Raising a lower bound one three-body moment at a time: one C–C π bond and one C–O σ bond of the molecule C=C(C)CO

The molecule C₄H₈O (SMILES C=C(C)CO, with its heavy atoms numbered from the left). Bond lengths in Å: C1–C2 1.32; C4–O 1.41. We keep 4 electrons in 4 localized RHF/6-31G orbitals, and freeze the other 36. Filled in the mean field: 1 = σ(C4–O), 2 = π(C1–C2). Empty: 3 = π*(C1–C2), 4 = σ*(C4–O).

Let a_p and b_p remove an up and a down electron from orbital p, and E_pq = a_p†a_q + b_p†b_q. Then H = Σ h_pq E_pq + ½ Σ (pq|rs) (E_pq E_rs − δ_qr E_ps) is defined by these rounded integrals, with h_pq = h_qp and (pq|rs) = (qp|rs) = (rs|pq). Any others are set to zero. That can drop small repulsion integrals. With that and the rounding, this H is only a model of the active space. Energies are in millihartree.
h11 = −2135, h22 = −1259, h33 = −951, h44 = −1082, h12 = 50, h13 = 17, h14 = 46, h23 = 81, h24 = 29, h34 = −52
(11|11) = 791, (11|22) = 212, (11|33) = 223, (11|44) = 681, (22|22) = 447, (22|33) = 463, (22|44) = 227, (33|33) = 506, (33|44) = 239, (44|44) = 659
(12|12) = 2, (13|13) = 3, (14|14) = 179, (23|23) = 137, (24|24) = 5, (34|34) = 3
(11|12) = −4, (11|13) = −31, (11|14) = −94, (11|23) = −41, (11|24) = −30, (22|12) = 3, (22|13) = 11, (22|14) = 25, (22|24) = 21, (22|34) = −6, (33|12) = 2, (33|13) = 12, (33|14) = 27, (33|23) = −19, (33|24) = 23, (33|34) = −9, (44|12) = −8, (44|13) = −25, (44|14) = −22, (44|23) = −44, (44|24) = −29, (44|34) = −4
(12|14) = −10, (12|23) = 8, (13|14) = 6, (13|23) = 4, (13|24) = 2, (14|23) = −7, (14|34) = −12, (23|24) = 2, (23|34) = 15

E₀ is the lowest energy of this finite-basis H for N↑ = 2 up and N↓ = 2 down electrons. Write u_p = a_p†a_p and d_p = b_p†b_p for the occupations. ⟨H⟩ is linear in the moments, the expectation values of normal-ordered products, which make up the reduced density matrices (RDMs). As H is real, we can take the state to be real, so that a product and its adjoint have the same moment. We also average every state over exchanging up and down, so that ⟨d1⟩ = ⟨u1⟩ and so on. Minimizing ⟨H⟩ over all values of the moments that meet a chosen set of necessary conditions is a semidefinite program, and gives a lower bound (the variational 2-RDM method, or bootstrap).

The N-representability conditions that we impose are:
- Sum rules: ⟨(N↑ − 2)X⟩ = ⟨(N↓ − 2)X⟩ = 0, where X is 1, a_p†a_q or b_p†b_q.
- Products of occupations have the moments of some probability distribution over determinants. Any other moment has the box bounds ±0.5.
- The square O†O has ⟨O†O⟩ ≥ 0 for every real combination O of the operators in a chosen basis, so that their moment matrix ⟨A†B⟩ is positive semidefinite. It has a block for each way of changing N↑ and N↓, up to exchanging them: a†a (with b†b and 1), a†b, aa, ba, a†a†, a†b†, a and a†. Complete blocks give the P (pair), Q (hole pair) and G (particle–hole) conditions.

This H is small enough to diagonalize, so we do that first. To make a trial state, we take the main kets of the exact lowest state, and optimize and round their amplitudes. This trial state, which we don't normalize, gives an upper bound. In its kets, pq creates the singlet pair a_p†b_q† + a_q†b_p†, and pp creates a_p†b_p†.
ψ = 200|11 22⟩ − 38|11 33⟩ − 18|22 44⟩ − 3|11 34⟩ + 3|33 44⟩ + 2|12 33⟩ − |13 24⟩ − |22 34⟩
Its energy is U ≈ −4747.728, and its correlation energy, counted from its first ket, is 42. The orbitals hold 1.98, 1.93, 0.07 and 0.02 electrons. By the gap we mean U minus the lower bound, and by a gain or loss a rise or fall of the lower bound.

Let T be a product that moves one or two electrons, and let Π project on a pattern of occupations of some spin orbitals that T leaves alone, its spectators. The Cauchy–Schwarz inequality gives |⟨ΠT⟩| ≤ √(⟨ΠT†T⟩⟨ΠTT†⟩), which is the condition from a 2×2 moment matrix. For T = a1†a2, say, T†T = u2(1 − u1) and TT† = u1(1 − u2). So the right side has the probabilities of the determinants that ΠT acts on and leads to, and our distribution gives both. With one spectator for a T that moves two electrons, or two for a T that moves one, the left sides for all the patterns share a single new three-body moment z: the average of T times the spectators' occupations. Each confines z to an interval, and if the intervals don't meet, the minimizer is ruled out.

We start with these operators in the basis:
Complete blocks: aa, ba, a†a†, a†b†
We also impose all these inequalities whose left sides have only one- and two-body moments: those with no spectator, and with one for a T that moves one electron, leaving out any whose ΠT vanishes on every determinant. The bound is then −4753.44.

At each step we add one three-body moment with its inequalities. A candidate's conflict is the highest lower end of its intervals minus the lowest upper end, which is never positive in a true state. We work it out for every new moment whose patterns can all occur. Where it is positive, we shortlist the moments with the largest conflicts, the best by a cheap score that uses ψ, and a few at random. We try each candidate by solving again, and keep the best. Those that we show or work through are picked afterwards: the winner, and a random sample of the others. Choices are made before rounding, and ties or very near ties are broken arbitrarily. Gains, losses and computed bounds follow from the rounded gaps, so a very small gain or loss shows as zero. Moments, matrix entries, weights and other diagnostics are each rounded from unrounded values, so they can disagree in the last digits, or show as zero when small. Numbers are computed in floating point unless they are called proved. Proved bounds are rounded outwards, and the windows between them come from the printed numbers, as do percentages. By the minimizer we mean the optimal moments, taken near their analytic centre if they aren't unique.

Step 1. The gap is 5.71. We try 15 candidates, and show 7.
The off-diagonal moments that lower the minimizer's energy most, relative to ψ, are ⟨a1†b1†b4a4⟩ = −0.101 (−0.089 in ψ; coefficient 358 in ⟨H⟩, counting every term with this moment), ⟨a1†a2†a4a3⟩ = −0.10 (0.00 in ψ; coefficient 36 in ⟨H⟩), ⟨a1†b2†b3a4⟩ = 0.10 (0.00 in ψ; coefficient −28 in ⟨H⟩) and ⟨d1a1†a4⟩ = 0.006 (0.000 in ψ; coefficient −376 in ⟨H⟩).
The minimizer's likeliest determinants, leaving out mirror images, have these probabilities (and in ψ): u1u2d1d2 0.97 (0.96), u1u3d1d3 0.024 (0.035), u3u4d3d4 0.010 (0.0002).
(a) Take T = a1†b1†b4a4 and z = ⟨u2T⟩. The minimizer has ⟨T⟩ = −0.101 (−0.089 in ψ; coefficient 358 in ⟨H⟩).
For u2 = 1, |z| ≤ √(0.00014 × 0.97) = 0.012.
For u2 = 0, |⟨T⟩ − z| ≤ √(0.0101 × 0.024) = 0.016, so −0.117 ≤ z ≤ −0.085.
The conflict is 0.073, and adding z gains 2.97.
(b) Take T = a1†b3†b4a2 and z = ⟨d2T⟩. The minimizer has ⟨T⟩ = −0.00060 (−0.0014 in ψ; coefficient 0 in ⟨H⟩).
For d2 = 1, |z| ≤ √(0.00015 × 0) = 0.00000.
For d2 = 0, |⟨T⟩ − z| ≤ √(0 × 0.024) = 0.00000, so −0.00060 ≤ z ≤ −0.00060.
The conflict is 0.00060, and adding z gains 0.00.
Other candidates:
T | spectators | conflict | gain
a1†a2†a4a3 | d1 | 0.10 | 2.94
a1†b1†b4a4 | u3 | 0.074 | 2.97
a1†b2†b3a4 | u2 | 0.092 | 1.41
a1†b2†b3a4 | u3 | 0.092 | 1.41
a2†b2†b3a3 | u1 | 0.027 | 2.34
We keep T = a1†b1†b4a4 with spectator u2.

Step 2. The gap is 2.736. We try 15 candidates, and show 10.
(a) Take T = a1†a2 and z = ⟨u4d3T⟩. The minimizer has ⟨T⟩ = −0.00273 (−0.0019 in ψ; coefficient 200 in ⟨H⟩), ⟨u4T⟩ = −0.00097 (0.0000 in ψ; coefficient −32 in ⟨H⟩) and ⟨d3T⟩ = −0.00177 (−0.00184 in ψ; coefficient 8 in ⟨H⟩).
For u4 = 1 and d3 = 1, |z| ≤ √(0.000068 × 0.000092) = 0.00008.
For u4 = 1 and d3 = 0, |⟨u4T⟩ − z| ≤ √(0.0077 × 0.0000314) = 0.00049, so −0.00146 ≤ z ≤ −0.00048.
For u4 = 0 and d3 = 1, |⟨d3T⟩ − z| ≤ √(0.0000859 × 0.0352) = 0.00174, so −0.00351 ≤ z ≤ −0.00003.
For u4 = 0 and d3 = 0, |⟨T⟩ − ⟨u4T⟩ − ⟨d3T⟩ + z| ≤ √(0.0000017 × 0.00015) = 0.00002, so −0.00003 ≤ z ≤ 0.00001.
The conflict is 0.00045, and adding z gains 0.024.
(b) Take T = a3†a4 and z = ⟨u1d4T⟩. The minimizer has ⟨T⟩ = 0.00285 (0.0032 in ψ; coefficient −208 in ⟨H⟩), ⟨u1T⟩ = 0.00203 (0.0028 in ψ; coefficient −24 in ⟨H⟩) and ⟨d4T⟩ = 0.00081 (0.0004 in ψ; coefficient −16 in ⟨H⟩).
For u1 = 1 and d4 = 1, |z| ≤ √(0 × 0.00015) = 0.00000.
For u1 = 1 and d4 = 0, |⟨u1T⟩ − z| ≤ √(0.0001229 × 0.0352) = 0.00208, so −0.00005 ≤ z ≤ 0.00411.
For u1 = 0 and d4 = 1, |⟨d4T⟩ − z| ≤ √(0.0077 × 0) = 0.00000, so 0.00081 ≤ z ≤ 0.00081.
For u1 = 0 and d4 = 0, |⟨T⟩ − ⟨u1T⟩ − ⟨d4T⟩ + z| ≤ √(0.000063 × 0.000088) = 0.00007, so −0.00008 ≤ z ≤ 0.00006.
The conflict is 0.00081, and adding z gains 0.046.
Other candidates:
T | spectators | conflict | gain
a1†a2†a4a3 | d2 | 0.028 | 0.500
a1†a2†a4a3 | d4 | 0.029 | 0.791
a1†a3†a4a2 | d3 | 0.014 | 0.425
a1†a3†a4a2 | d4 | 0.014 | 0.435
a1†b2†b3a4 | u2 | 0.026 | 0.338
a1†b2†b3a4 | u3 | 0.026 | 0.338
a1†b2†b3a4 | d1 | 0.027 | 0.376
a1†b2†b4a3 | d3 | 0.0049 | 0.006
We keep T = a1†a2†a4a3 with spectator d4.

Step 3. The gap is 1.945. We try 15 candidates, and show 9.
Take T = a1†a3†a4a2 and z = ⟨d2T⟩. The minimizer has ⟨T⟩ = −0.0162 (0.000 in ψ; coefficient 28 in ⟨H⟩).
For d2 = 1, |z| ≤ √(0.0077 × 0.00013) = 0.0010.
For d2 = 0, |⟨T⟩ − z| ≤ √(0.000057 × 0.035) = 0.0014, so −0.0176 ≤ z ≤ −0.0148.
The conflict is 0.0138, and adding z gains 0.377.
Other candidates:
T | spectators | conflict | gain
a1†a2 | u4, d2 | 0.00024 | 0.006
a1†a2†a4a3 | d2 | 0.0070 | 0.036
a1†a2†a4a3 | d3 | 0.0075 | 0.036
a1†a3†a4a2 | d3 | 0.014 | 0.372
a1†a3†a4a2 | d4 | 0.013 | 0.362
a1†b2†b3a4 | u2 | 0.023 | 0.258
a1†b2†b3a4 | d1 | 0.016 | 0.184
a1†b3†b2a4 | u3 | 0.0082 | 0.160
We keep T = a1†a3†a4a2 with spectator d2.

Step 4. The gap is 1.568. We try 15 candidates, and show 10.
The minimizer's likeliest determinants, leaving out mirror images, have these probabilities (and in ψ): u1u2d1d2 0.96 (0.96), u1u3d1d3 0.034 (0.035), u2u4d2d4 0.0075 (0.0077), u3u4d3d4 0.0008 (0.0002).
(a) Take T = a1†a4 and z = ⟨u2d4T⟩. The minimizer has ⟨T⟩ = 0.0092 (0.000 in ψ; coefficient 184 in ⟨H⟩), ⟨u2T⟩ = 0.0125 (0.000 in ψ; coefficient 100 in ⟨H⟩) and ⟨d4T⟩ = −0.0008 (0.0000 in ψ; coefficient −88 in ⟨H⟩).
For u2 = 1 and d4 = 1, |z| ≤ √(0.0075 × 0.00010) = 0.0009.
For u2 = 1 and d4 = 0, |⟨u2T⟩ − z| ≤ √(0.0000357 × 0.96) = 0.0059, so 0.0066 ≤ z ≤ 0.0184.
For u2 = 0 and d4 = 1, |⟨d4T⟩ − z| ≤ √(0.00084 × 0.00032) = 0.0005, so −0.0013 ≤ z ≤ −0.0003.
For u2 = 0 and d4 = 0, |⟨T⟩ − ⟨u2T⟩ − ⟨d4T⟩ + z| ≤ √(0.000275 × 0.034) = 0.0031, so −0.0006 ≤ z ≤ 0.0056.
The conflict is 0.0069, and adding z gains 0.015.
(b) Take T = a1†b2†b3a4 and z = ⟨u2T⟩. The minimizer has ⟨T⟩ = 0.031 (0.000 in ψ; coefficient −28 in ⟨H⟩).
For u2 = 1, |z| ≤ √(0.000085 × 0.96) = 0.009.
For u2 = 0, |⟨T⟩ − z| ≤ √(0.0010 × 0.000036) = 0.000, so 0.031 ≤ z ≤ 0.031.
The conflict is 0.022, and adding z gains 0.200.
Other candidates:
T | spectators | conflict | gain
a1†a4 | u2, d1 | 0.0071 | 0.015
a1†a4 | u3, d4 | 0.0070 | 0.015
a3†a4 | u2, d2 | 0.00049 | 0.019
a1†b2†b3a4 | u3 | 0.022 | 0.200
a1†b2†b3a4 | d4 | 0.016 | 0.197
a2†b2†b4a3 | d3 | 0.0011 | 0.002
a1†b3†b2a4 | u2 | 0.0078 | 0.129
a1†b3†b2a4 | d1 | 0.0076 | 0.149
We keep T = a1†b2†b3a4 with spectator u2.

Step 5. The gap is 1.368. We try 15 candidates, and show 9.
(a) Take T = a1†b2†b3a4 and z = ⟨d1T⟩. The minimizer has ⟨T⟩ = 0.0233 (0.000 in ψ; coefficient −28 in ⟨H⟩).
For d1 = 1, |z| ≤ √(0.000203 × 0.956) = 0.0139.
For d1 = 0, |⟨T⟩ − z| ≤ √(0.00057 × 0.000060) = 0.0002, so 0.0231 ≤ z ≤ 0.0235.
The conflict is 0.0092, and adding z gains 0.040.
(b) Take T = a1†b3†b2a4 and z = ⟨d1T⟩. The minimizer has ⟨T⟩ = 0.0099 (−0.001 in ψ; coefficient −28 in ⟨H⟩).
For d1 = 1, |z| ≤ √(0.000034 × 0.035) = 0.0011.
For d1 = 0, |⟨T⟩ − z| ≤ √(0.0076 × 0.00018) = 0.0012, so 0.0087 ≤ z ≤ 0.0111.
The conflict is 0.0076, and adding z gains 0.144.
Other candidates:
T | spectators | conflict | gain
a1†a4 | u2, d4 | 0.0035 | 0.005
a1†a4 | u3, d1 | 0.0036 | 0.005
a1†a4 | d1, d2 | 0.0034 | 0.004
a1†b2†b3a4 | d4 | 0.0092 | 0.040
a1†b2†b4a3 | d3 | 0.0029 | 0.003
a1†b3†b2a4 | u2 | 0.0051 | 0.062
a1†b3†b2a4 | u3 | 0.0051 | 0.062
We keep T = a1†b3†b2a4 with spectator d1.

Step 6. The gap is 1.224. We try 15 candidates, and show 8.
(a) Take T = a1†a4 and z = ⟨u3d4T⟩. The minimizer has ⟨T⟩ = 0.0103 (0.000 in ψ; coefficient 184 in ⟨H⟩), ⟨u3T⟩ = −0.0024 (0.0000 in ψ; coefficient 108 in ⟨H⟩) and ⟨d4T⟩ = −0.0010 (0.0000 in ψ; coefficient −88 in ⟨H⟩).
For u3 = 1 and d4 = 1, |z| ≤ √(0.00061 × 0.00033) = 0.0004.
For u3 = 1 and d4 = 0, |⟨u3T⟩ − z| ≤ √(0.000201 × 0.035) = 0.0027, so −0.0051 ≤ z ≤ 0.0003.
For u3 = 0 and d4 = 1, |⟨d4T⟩ − z| ≤ √(0.0075 × 0.000038) = 0.0005, so −0.0015 ≤ z ≤ −0.0005.
For u3 = 0 and d4 = 0, |⟨T⟩ − ⟨u3T⟩ − ⟨d4T⟩ + z| ≤ √(0.0000555 × 0.96) = 0.0073, so −0.0210 ≤ z ≤ −0.0064.
The conflict is 0.0060, and adding z gains 0.016.
(b) Take T = a1†a4 and z = ⟨d2d4T⟩. The minimizer has ⟨T⟩ = 0.0103 (0.000 in ψ; coefficient 184 in ⟨H⟩), ⟨d2T⟩ = 0.0110 (0.000 in ψ; coefficient 100 in ⟨H⟩) and ⟨d4T⟩ = −0.0010 (0.0000 in ψ; coefficient −88 in ⟨H⟩).
For d2 = 1 and d4 = 1, |z| ≤ √(0.0075 × 0.000056) = 0.0006.
For d2 = 1 and d4 = 0, |⟨d2T⟩ − z| ≤ √(0.0000742 × 0.96) = 0.0084, so 0.0026 ≤ z ≤ 0.0194.
For d2 = 0 and d4 = 1, |⟨d4T⟩ − z| ≤ √(0.00061 × 0.00032) = 0.0004, so −0.0014 ≤ z ≤ −0.0006.
For d2 = 0 and d4 = 0, |⟨T⟩ − ⟨d2T⟩ − ⟨d4T⟩ + z| ≤ √(0.000182 × 0.035) = 0.0025, so −0.0028 ≤ z ≤ 0.0022.
The conflict is 0.0032, and adding z gains 0.005.
Other candidates:
T | spectators | conflict | gain
a1†a4 | u2, d4 | 0.0059 | 0.016
a1†a4 | d1, d2 | 0.0057 | 0.014
a1†a4 | d1, d3 | 0.0057 | 0.014
a2†a3 | d3, d4 | 0.0019 | 0.001
a1†b2†b3a4 | d1 | 0.010 | 0.054
a1†b2†b4a3 | d1 | 0.0050 | 0.011
We keep T = a1†b2†b3a4 with spectator d1.

Step 7. The gap is 1.170. We try 15 candidates, and show 10.
The minimizer's likeliest determinants, leaving out mirror images, have these probabilities (and in ψ): u1u2d1d2 0.96 (0.96), u1u3d1d3 0.034 (0.035), u2u4d2d4 0.0073 (0.0077), u3u4d3d4 0.0003 (0.0002), u1u3d3d4 0.0002 (0.0000), u2u4d3d4 0.0002 (0.0000).
(a) Take T = a1†a4 and z = ⟨d3d4T⟩. The minimizer has ⟨T⟩ = 0.0115 (0.000 in ψ; coefficient 184 in ⟨H⟩), ⟨d3T⟩ = −0.0007 (0.0000 in ψ; coefficient 108 in ⟨H⟩) and ⟨d4T⟩ = −0.0011 (0.0000 in ψ; coefficient −88 in ⟨H⟩).
For d3 = 1 and d4 = 1, |z| ≤ √(0.00051 × 0.00023) = 0.0003.
For d3 = 1 and d4 = 0, |⟨d3T⟩ − z| ≤ √(0.00033 × 0.034) = 0.0033, so −0.0040 ≤ z ≤ 0.0026.
For d3 = 0 and d4 = 1, |⟨d4T⟩ − z| ≤ √(0.0075 × 0.00019) = 0.0012, so −0.0023 ≤ z ≤ 0.0001.
For d3 = 0 and d4 = 0, |⟨T⟩ − ⟨d3T⟩ − ⟨d4T⟩ + z| ≤ √(0.0000179 × 0.96) = 0.0041, so −0.0174 ≤ z ≤ −0.0092.
The conflict is 0.0089, and adding z gains 0.031.
(b) Take T = a1†b2†b4a3 and z = ⟨d1T⟩. The minimizer has ⟨T⟩ = −0.0166 (−0.005 in ψ; coefficient 8 in ⟨H⟩).
For d1 = 1, |z| ≤ √(0.0000506 × 0.96) = 0.0070.
For d1 = 0, |⟨T⟩ − z| ≤ √(0.00035 × 0.000051) = 0.0001, so −0.0167 ≤ z ≤ −0.0165.
The conflict is 0.0095, and adding z gains 0.035.
Other candidates:
T | spectators | conflict | gain
a1†a2 | d1, d2 | 0.00028 | 0.003
a1†a4 | u3, d1 | 0.0064 | 0.015
a1†a4 | d1, d3 | 0.0088 | 0.031
a1†a4 | d2, d4 | 0.0048 | 0.009
a2†a3 | u1, d1 | 0.00089 | 0.004
a2†a3 | d1, d2 | 0.0041 | 0.004
a1†b2†b4a3 | u4 | 0.0068 | 0.021
a1†b2†b4a3 | d3 | 0.010 | 0.035
We keep T = a1†b2†b4a3 with spectator d1.

Step 8. The gap is 1.135. We try 18 candidates, and show 6.
(a) Take T = a1†a4 and z = ⟨d1d3T⟩. The minimizer has ⟨T⟩ = 0.0111 (0.000 in ψ; coefficient 184 in ⟨H⟩), ⟨d1T⟩ = 0.0122 (0.000 in ψ; coefficient −376 in ⟨H⟩) and ⟨d3T⟩ = −0.0011 (0.0000 in ψ; coefficient 108 in ⟨H⟩).
For d1 = 1 and d3 = 1, |z| ≤ √(0.00034 × 0.034) = 0.0034.
For d1 = 1 and d3 = 0, |⟨d1T⟩ − z| ≤ √(0.0000192 × 0.96) = 0.0043, so 0.0079 ≤ z ≤ 0.0165.
For d1 = 0 and d3 = 1, |⟨d3T⟩ − z| ≤ √(0.00044 × 0.00026) = 0.0003, so −0.0014 ≤ z ≤ −0.0008.
For d1 = 0 and d3 = 0, |⟨T⟩ − ⟨d1T⟩ − ⟨d3T⟩ + z| ≤ √(0.0076 × 0.00011) = 0.0009, so −0.0009 ≤ z ≤ 0.0009.
The conflict is 0.0087, and adding z gains 0.027.
(b) Take T = a2†a3 and z = ⟨d3d4T⟩. The minimizer has ⟨T⟩ = −0.0063 (0.000 in ψ; coefficient 324 in ⟨H⟩), ⟨d3T⟩ = 0.0014 (0.0000 in ψ; coefficient −76 in ⟨H⟩) and ⟨d4T⟩ = 0.0003 (0.00000 in ψ; coefficient −176 in ⟨H⟩).
For d3 = 1 and d4 = 1, |z| ≤ √(0.00041 × 0.00026) = 0.0003.
For d3 = 1 and d4 = 0, |⟨d3T⟩ − z| ≤ √(0.035 × 0.000115) = 0.0020, so −0.0006 ≤ z ≤ 0.0034.
For d3 = 0 and d4 = 1, |⟨d4T⟩ − z| ≤ √(0.00037 × 0.0074) = 0.0017, so −0.0014 ≤ z ≤ 0.0020.
For d3 = 0 and d4 = 0, |⟨T⟩ − ⟨d3T⟩ − ⟨d4T⟩ + z| ≤ √(0.0000273 × 0.96) = 0.0051, so 0.0029 ≤ z ≤ 0.0131.
The conflict is 0.0026, and adding z gains 0.001.
Other candidates:
T | spectators | conflict | gain
a1†a4 | u2, d4 | 0.0037 | 0.006
a1†a4 | u3, d1 | 0.0038 | 0.008
a1†a2†a4a3 | d1 | 0.00089 | 0.005
a1†b2†b3a3 | u4 | 0.0062 | 0.021
We keep T = a1†a4 with spectators d1 and d3.

Step 9. The gap is 1.108. We try 17 candidates, and show 10.
(a) Take T = a1†a4 and z = ⟨u2d3T⟩. The minimizer has ⟨T⟩ = 0.00755 (0.000 in ψ; coefficient 184 in ⟨H⟩), ⟨u2T⟩ = 0.00962 (0.000 in ψ; coefficient 100 in ⟨H⟩) and ⟨d3T⟩ = 0.00012 (0.00000 in ψ; coefficient 108 in ⟨H⟩).
For u2 = 1 and d3 = 1, |z| ≤ √(0.00032 × 0.000052) = 0.00013.
For u2 = 1 and d3 = 0, |⟨u2T⟩ − z| ≤ √(0.007323 × 0.9565) = 0.08369, so −0.07407 ≤ z ≤ 0.09331.
For u2 = 0 and d3 = 1, |⟨d3T⟩ − z| ≤ √(0.000439 × 0.03452) = 0.00389, so −0.00377 ≤ z ≤ 0.00401.
For u2 = 0 and d3 = 0, |⟨T⟩ − ⟨u2T⟩ − ⟨d3T⟩ + z| ≤ √(0.00027 × 0.000126) = 0.00018, so 0.00201 ≤ z ≤ 0.00237.
The conflict is 0.00188, and adding z gains 0.003.
(b) Take T = a3†a4 and z = ⟨u1d1T⟩. The minimizer has ⟨T⟩ = 0.00339 (0.00321 in ψ; coefficient −208 in ⟨H⟩), ⟨u1T⟩ = 0.00258 (0.00277 in ψ; coefficient −24 in ⟨H⟩) and ⟨d1T⟩ = 0.00283 (0.00273 in ψ; coefficient 0 in ⟨H⟩).
For u1 = 1 and d1 = 1, |z| ≤ √(0.0001206 × 0.0343) = 0.00203.
For u1 = 1 and d1 = 0, |⟨u1T⟩ − z| ≤ √(0.000106 × 0.00032) = 0.00018, so 0.00240 ≤ z ≤ 0.00276.
For u1 = 0 and d1 = 1, |⟨d1T⟩ − z| ≤ √(0.00011 × 0.00011) = 0.00011, so 0.00272 ≤ z ≤ 0.00294.
For u1 = 0 and d1 = 0, |⟨T⟩ − ⟨u1T⟩ − ⟨d1T⟩ + z| ≤ √(0.00753 × 0.000080) = 0.00078, so 0.00124 ≤ z ≤ 0.00280.
The conflict is 0.00069, and adding z gains 0.042.
Other candidates:
T | spectators | conflict | gain
a1†a2 | u4, d1 | 0.00072 | 0.041
a1†a2 | d1, d3 | 0.0011 | 0.029
a1†a4 | u3, d2 | 0.0019 | 0.004
a3†a4 | d1, d3 | 0.00092 | 0.016
a1†b2†b3a3 | u2 | 0.0067 | 0.023
a2†b2†b4a3 | d1 | 0.0070 | 0.025
a2†b2†b4a3 | d3 | 0.0070 | 0.025
a1†b3†b4a2 | d2 | 0.0041 | 0.006
We keep T = a3†a4 with spectators u1 and d1.

With 9 three-body moments, the bound is −4748.794 and the gap is 1.066. We stop here to keep the program small. This is what each of the earlier moments is now worth:
T | spectators | gain when added | loss if removed now
a1†b1†b4a4 | u2 | 2.97 | 0.124
a1†a2†a4a3 | d4 | 0.791 | 0.511
a1†a3†a4a2 | d2 | 0.377 | 0.353
a1†b2†b3a4 | u2 | 0.200 | 0.051
a1†b3†b2a4 | d1 | 0.144 | 0.182
a1†b2†b3a4 | d1 | 0.054 | 0.107
a1†b2†b4a3 | d1 | 0.035 | 0.054
a1†a4 | d1, d3 | 0.027 | 0.029
Adding all the 231 other such moments whose patterns can all occur would leave a gap of 0.863.
For comparison, complete P, Q and G conditions with our distribution over determinants but none of these inequalities would leave a gap of 0.294. Adding the T1 and T2 conditions as well, ⟨O†O + OO†⟩ ≥ 0 for every cubic O, would leave 0.184.

The sum-of-squares certificate for the conditions that we chose, rounded to rational numbers and verified in exact arithmetic, proves E₀ ≥ −4748.794.

With the trial state, we have proved −4748.794 ≤ E₀ ≤ −4747.728, a window of 1.066, or 2.5% of ψ's correlation energy. Our earlier diagonalization gave E₀ ≈ −4747.912, so the lower bound is off by 0.882 and the upper by 0.184.